Is there a gap in a qutrit chain with the moves 01 ↔ 10 and 02 ↔ 20?

Each site of an infinite chain has the states |0⟩, |1⟩, |2⟩, and H = Σhᵢ, where hᵢ acts on 2 consecutive sites as 2P₁ + 2P₂ + P₃, with orthogonal projectors on
P₁: 2|01⟩ − |10⟩
P₂: |02⟩ − 2|20⟩
P₃: |21⟩
Bound Δ, the infimum of the positive spectrum over all finite defects and domain walls between zero-energy states.

All bounds are rounded outwards (lower ones down, upper ones up). The percentage after “at least” comes from the printed bounds, and is rounded down.

The moves conserve the counts N(1) and N(2). Up to period 3, the repeating patterns on which no term acts are 0, 1 and 2.

Upper bounds. H maps a finite defect in such patterns only to other shapes and positions of it, and any positive level among these is at least Δ (z is the Bloch phase per step, tried at ±1). A search of hundreds of defects for low levels gave these examples:
- …222 111… cannot move. On it H = 1.
- …000 1 000… only hops, in steps of 1. On it 5H = 10 − 4z − 4z⁻¹. At z = 1 this is 2/5.

On 3 sites, h₁+h₂ splits the strings on which it acts into connected classes:
001 010 100 (and 3 more with this spectrum): [[8,−4,0], [−4,10,−4], [0,−4,2]]/5, eigenvalues 0, 6/5, 14/5
012 102 120: [[8,−4,0], [−4,4,−4], [0,−4,8]]/5, eigenvalues 0, 8/5, 12/5
021 201 210: [[7,−4,0], [−4,16,−4], [0,−4,7]]/5, characteristic polynomial (5x − 7)(5x² − 23x + 16), eigenvalues (23 − √209)/10, 7/5, (23 + √209)/10
121 (and 3 more with this spectrum): 1

Lower bounds. Let εₘ be the least nonzero level of m consecutive terms with open ends. Terms more than 1 apart commute, so their products are ≥ 0, and ‖h‖ ≤ 2. Squaring the block and adding its translates, as Knabe did, then gives Δ ≥ (mεₘ − 2)/(m − 1). Gosset and Mozgunov's weights j(m + 1 − j) on the terms give (25/21)(ε₄ − 2/5) at m = 4. A semidefinite program also finds a γ for which H² − γH splits into positive m-term pieces and positive distant products, so Δ ≥ γ.
m | largest matrix | εₘ ≥ | in the class of | Knabe | Gosset–Mozgunov | unknowns in the program | γ | seconds
2 | 3 | 0.8543 | 021 | none | none | 3 | 0.399999 | 0.03
3 | 6 | 0.7809 | 0021 | 0.171 | 0.251 | – | not run | 0.01
4 | 10 | 0.7055 | 00001 | 0.274 | 0.363 | – | not run | 0.03
5 | 20 | 0.6143 | 000001 | 0.267 | 0.359 | – | not run | 0.07
6 | 35 | 0.5584 | 0000001 | 0.270 | 0.356 | – | not run | 0.2
7 | 70 | 0.5217 | 00000001 | 0.275 | 0.355 | – | not run | 0.4

A short certificate, checked exactly, is M = {h₁,h₂} + ΣᵢΣ_P aᵢ(P) g(P) Pᵢ ≥ 0, where h = Σg(P) P:
projector | g | a₁, a₂ | g − Σa
P₁, P₂ | 2 | 4/5, 4/5 | 2/5
P₃ | 1 | 1/2, 1/10 | 2/5
The anticommutators have total weight 1 at distance 1, as in H², and farther terms commute and have products ≥ 0. So the translates of M add up to at most H² − (2/5)H, and Δ ≥ 2/5. On each class of connected states on which a term acts, M is
001 010 100 (and 3 more with this spectrum): [[32,−48,16], [−48,72,−24], [16,−24,8]]/25, eigenvalues 0 (×2), 112/25
012 102 120: [[32,−24,16], [−24,24,−24], [16,−24,32]]/25, eigenvalues 0, 16/25, 72/25
021 201 210: [[61,−136,32], [−136,384,−136], [32,−136,81]]/50, eigenvalues 0.0620, 0.823, 9.63
121 (and 1 more with this spectrum): 1/10
211 (and 1 more with this spectrum): 1/2

The certificate meets the last defect's level, so Δ = 2/5 exactly. The level ε₇ exceeds Δ by at least 30%.